Bounds without integrals for a quadratic-plus-quartic potential on the line

(a) A particle on the line has H = −d²/dx² + V with V = 2x⁴ + 9x² (ħ²/2m = 1). E₀ is its lowest energy. Enclose E₀ between the extremes of local energies.
(b) E₀ is its lowest energy among odd states. The rest is as in (a).

Bounds are rounded outwards (lower ones down, upper ones up). Gaps and percentages come from the rounded numbers as printed.

(a) The ground state has no node, so work among even states. By symmetry all formulas are written for x > 0.

The positive function φ = exp(−∫W dx) has the local energy U = Hφ/φ = V + W′ − W², and W(0) = 0 keeps it free of a kink. Barta's inequality gives E₀ ≥ inf U. If φ has finite energy, its energy is an average of U, so E₀ ≤ sup U too.

With W = ax, U = 2x⁴ + (9 − a²)x² + a, and inf U is largest near a = 3.11. For W = 19x/6,
  W′ = 19/6 and W² = 361x²/36
  U = 2x⁴ − 37x²/36 + 19/6
  U − 91/30 = 2x⁴ − 37x²/36 + 2/15 = 2(x² − 37/144)² + 67/51840 ≥ 0
so E₀ ≥ 91/30 > 3.03.

With W = bx² + ax, U = (2 − b²)x⁴ − 2abx³ + (9 − a²)x² + 2bx + a, and inf U is largest near a = 3.10 and b = 0.175. For W = x²/5 + 31x/10,
  W′ = 2x/5 + 31/10 and W² = x⁴/25 + 31x³/25 + 961x²/100
  U = 49x⁴/25 − 31x³/25 − 61x²/100 + 2x/5 + 31/10
  U − 31/10 = 49x⁴/25 − 31x³/25 − 61x²/100 + 2x/5 = x(x − 3/5)²(49x/25 + 10/9) + x³/1125 + 133x²/7500 ≥ 0
so E₀ ≥ 31/10 = 3.1.

The same form can make sup U small instead. For W = 3x²/2 + 3x,
  W′ = 3x + 3 and W² = 9x⁴/4 + 9x³ + 9x²
  U = −x⁴/4 − 9x³ + 3x + 3
  11/3 − U = x⁴/4 + 9x³ − 3x + 2/3 = (x − 1/3)²(x²/4 + 55x/6 + 215/36) + (1/9)(x − 1/6)² ≥ 0
so E₀ ≤ 11/3 < 3.67. Here φ = e^(−x³/2 − 3x²/2) decays.

So 3.10 ≤ E₀ ≤ 3.67, a gap of 18% of the zero-point energy. Numerically (uncertified) E₀ ≈ 3.150. On the same scale the lower bounds 3.03 and 3.10 miss it by 3.8% and 1.6%, and the upper by 17%.

(b) Writing ψ = xf(|x|) makes f a radial function in 3 dimensions, with ∇²f = f″ + 2f′/x and weight x². Below, x stands for |x|.

The positive function φ = exp(−∫W dx) has the local energy U = Hφ/φ = V + div W − W², where div W = W′ + 2W/x.

With W = bx² + ax, U = (2 − b²)x⁴ − 2abx³ + (9 − a²)x² + 4bx + 3a, and inf U is largest near a = 3.20 and b = 0.229. For W = x²/5 + 16x/5,
  div W = 4x/5 + 48/5 and W² = x⁴/25 + 32x³/25 + 256x²/25
  U = 49x⁴/25 − 32x³/25 − 31x²/25 + 4x/5 + 48/5
  U − 239/25 = (x − 3/4)²(49x²/25 + 1088x/675 + 16/225) + 13x³/270 + x²/240 ≥ 0
so E₀ ≥ 239/25 = 9.56.

The same form can make sup U small instead. For W = 3x²/2 + 5x/2,
  div W = 6x + 15/2 and W² = 9x⁴/4 + 15x³/2 + 25x²/4
  U = −x⁴/4 − 15x³/2 + 11x²/4 + 6x + 15/2
  21/2 − U = x⁴/4 + 15x³/2 − 11x²/4 − 6x + 3 = (x − 2/3)²(x²/4 + 47x/6 + 803/144) + (289/144)(x − 26/51)² ≥ 0
so E₀ ≤ 21/2 = 10.5. Here φ = e^(−x³/2 − 5x²/4) decays.

With W = kx² + bx + a, U = (2 − k²)x⁴ − 2bkx³ + (−2ak − b² + 9)x² + (4k − 2ab)x + 3b − a² + 2a/x, and inf U is largest near a = 0.0600, b = 2.95 and k = 0.488. For W = x²/2 + 44x/15 + 19/300,
  div W = 2x + 44/5 + 19/(150x) and W² = x⁴/4 + 44x³/15 + 7801x²/900 + 418x/1125 + 361/90000
  U = 7x⁴/4 − 44x³/15 + 299x²/900 + 1832x/1125 + 791639/90000 + 19/(150x)
  x(U − 1933/200) = 7x⁵/4 − 44x⁴/15 + 299x³/900 + 1832x²/1125 − 78211x/90000 + 19/150 = (x − 1/3)²[(x − 4/5)²(7x/4 + 1/30) + (x − 79/75)² + 19/33750] + 661x/810000 + 29/30375 ≥ 0
so E₀ ≥ 1933/200 = 9.665.

So 9.665 ≤ E₀ ≤ 10.500, a gap of 8.6% of the height above the bottom of the well. Numerically (uncertified) E₀ ≈ 9.7113. On the same scale the lower bounds 9.560 and 9.665 miss it by 1.6% and 0.48%, and the upper by 8.1%.